15 spin-polarized electrons on Haldane's sphere at 2l = 22 with Coulomb repulsion

N = 15 spin-polarized electrons share the 23 orbitals of one Landau level on a sphere, a finite shell with l = 11. That is the value 2l = (5/3) N − 3 of the Read–Rezayi ν = 3/5 state. With n_m the number of pairs of angular momentum 2l − m (m odd), and Haldane's pseudopotentials V_m as coefficients,
H = 0.467 n₁ + 0.2987 n₃ + 0.241 n₅ + 0.2104 n₇ + 0.1914 n₉ + 0.1785 n₁₁ + 0.1696 n₁₃ + 0.1632 n₁₅ + 0.1588 n₁₇ + 0.1559 n₁₉ + 0.1544 n₂₁.
These are the rounded values for 1/r (in units of e²/εℓ) in the n = 0 Landau level, with r the chord in magnetic lengths ℓ and radius √11. There is no neutralizing background. Bound the ground-state energy E.

Bounds are rounded outwards (lower ones down, upper ones up), and the certificate's constant down. Gaps come from the printed numbers, and the shares of the excess are rounded to sum to 100%.

The 11 numbers n_m ≥ 0 sum to 105. Spread evenly over the pair states they give 26.948, the mean energy of all 490,314 states. The occupations 10011111111000001111110 of the L_z orbitals give E ≤ 26.315. An unrestricted determinant (0.2 s) gives E ≤ 26.175. The best vector in 12,346 occupation states (1 s) gives E ≤ 25.993. Gaps to the best upper bound are given as shares of the 0.955 gained below that mean.

Minimizing ⟨H⟩ over mean n_m, under conditions that every state obeys, bounds E from below. The rank-k density multipole has the square G_k = 15 + 2 Σ R_k(m) n_m ≥ 0, where the 6j symbol in R_k(m) = 23(−1)^m{11 11 22−m; 11 11 k} makes it a polynomial in x = (22 − m)(23 − m)/264 − 1: R₁ = x, R₂ = (264 x² + x − 88)/175. The eight holes form h_m = n_m − (7/23) w_m ≥ 0 pairs in a channel of w_m states, so n₁ ≥ 301/23, n₃ ≥ 273/23, n₅ ≥ 245/23 and so on.
With G₁ alone, the minimum 22.342 has n₅ = 90/11 and n₇ ≈ 96.82, where R₁ ≈ 0.159, −0.091 and G₁ = 0. Dually, with rounded multipliers, every V_m ≥ 0.2215 + 0.1224 R₁, and Σ R_k n_m ≥ −7.5, so E ≥ 105·0.2215 − 7.5·0.1224 ≥ 22.339.
With G₁ and G₂ alone, the minimum 24.144 has n₃ ≈ 18.01, n₅ ≈ 61.58 and n₂₁ ≈ 25.40, where R₂ ≈ −0.209, −0.464, 0.977 and G₁ = G₂ = 0. Dually, again with rounded multipliers, every V_m ≥ 0.2450 + 0.1509 R₁ + 0.0605 R₂, so E ≥ 105·0.2450 − 7.5·0.2114 ≥ 24.139.
With G₁, …, G₃ alone, the minimum 24.986 has n₁ ≈ 0.555, n₃ ≈ 53.29, n₁₁ = 15 and n₁₃ ≈ 36.16, where R₃ ≈ −0.054, −0.455, 0.443, 0.281 and G₁ = G₂ = G₃ = 0.
With G₁, …, G₄ alone, the minimum 25.522 has n₁ ≈ 6.92, n₃ ≈ 39.38, n₉ ≈ 22.71, n₁₁ ≈ 25.96 and n₂₁ ≈ 10.03, where R₄ ≈ −0.341, −0.220, 0.070, −0.283, 0.924 and G₁ = G₂ = G₃ = G₄ = 0.
Each row gives the bound, and the multipole that its minimum violates most, both from unrounded n_m.
conditions | E ≥ | gap | worst multipole | time
G_k, k ≤ 1 | 22.342 | 382% | G₂ = −88 | <1 ms
G_k, k ≤ 2 | 24.144 | 194% | G₃ = −80 | <1 ms
G_k, k ≤ 3 | 24.986 | 105% | G₄ = −49 | 1 ms
G_k, k ≤ 4 | 25.522 | 49% | G₁₁ = −26 | 2 ms
G_k, k ≤ 5 | 25.585 | 43% | G₈ = −22 | 2 ms
G_k, k ≤ 6 | 25.585 | 43% | G₈ = −22 | 3 ms
G_k, k ≤ 8 | 25.591 | 42% | G₉ = −33 | 3 ms
G_k, k ≤ 10 | 25.615 | 40% | G₁₁ = −20 | 4 ms
G_k, k ≤ 12 | 25.672 | 34% | G₁₃ = −7.7 | 6 ms
G_k, k ≤ 16 | 25.685 | 32% | G₂₀ = −1.9 | 9 ms
G_k, k ≤ 20 | 25.687 | 32% | all ≥ 0 | 9 ms
all G_k, holes | 25.912 | 8.5% | all ≥ 0 | 20 ms
Onsager's choice, subtracting the potential's own multipole expansion, gives 24.251 (gap 182%).

A rounded certificate for the full linear program subtracts
0.077 G₁ + 0.03491 G₂ + 0.00986 G₃ + 0.00144 G₁₂ + 0.00098 G₁₃ + 0.00086 G₁₄ + 0.07279 h₁ + 0.00166 h₉ + 0.00263 h₁₉ + 0.00152 h₂₁
from H, leaving the constant −0.902519 and pair energies ≥ 0.255372. So E ≥ 105·0.255372 − 0.902519 ≥ 25.911. The best trial state's excess of 0.082 over that sits, by unrounded values, in G₃ (30%), G₂ (27%), G₁ (14%), G₁₂ (7%), h₉ (6%) and G₁₃ (5%), with the other 11% in smaller terms. The unrounded certificate, which isn't printed, proves the stronger 25.912.

For cubic O, O†O + OO† has no three-body part, so it constrains the n_m too. Its positivity for O = a†a†a† (T1: 29 blocks up to 4×4, 70 ms) leaves the bound as it is. Adding O = a†a†a (T2: 33 blocks up to 11×11, 0.2 s) gives 25.957 (gap 3.8%). In all, 25.957 ≤ E ≤ 25.993, with the lower bound from the run with T2, whose own certificate isn't printed.

The mean n_m for m ≤ 19 at each optimum, and the structure factor from all the unrounded n_m (uncertified):
m | x | spread evenly | linear program | + T1, T2 | best trial
1 | 0.75 | 17.85 | 13.09 | 13.09 | 13.11
3 | 0.44 | 16.19 | 15.36 | 18.14 | 19.04
5 | 0.16 | 14.53 | 24.09 | 17.22 | 15.88
7 | −0.09 | 12.87 | 10.15 | 13.05 | 12.76
9 | −0.31 | 11.21 | 8.22 | 10.44 | 10.96
11 | −0.50 | 9.55 | 7.68 | 9.18 | 9.60
13 | −0.66 | 7.89 | 9.34 | 8.09 | 8.18
15 | −0.79 | 6.23 | 9.73 | 6.68 | 6.55
17 | −0.89 | 4.57 | 4.31 | 4.89 | 4.75
19 | −0.95 | 2.91 | 2.13 | 2.99 | 2.94
G_k/15 for k = 1, …, 12, linear program: 0, 0, 0, 0.55, 1.57, 0.23, 0.10, 0.54, 0.63, 0.93, 0.39, 0.
+ T1, T2: 0.00, 0.02, 0.12, 0.62, 0.88, 0.63, 0.53, 0.49, 0.45, 0.38, 0.31, 0.26.
Best trial: 0.01, 0.04, 0.17, 0.51, 0.82, 0.74, 0.60, 0.48, 0.38, 0.31, 0.27, 0.26.

Adding ⟨H⟩ ≤ 25.993 and extremizing each quantity proves that every ground state has 13.08 ≤ ⟨n₁⟩ ≤ 13.51, 16.91 ≤ ⟨n₃⟩ ≤ 20.12, 4.66 ≤ ⟨G₅⟩ ≤ 19.55 and G₁ ≤ 0.472. As L(L + 1) = 132 G₁, its angular momentum is L ≤ 7, out of a possible 60.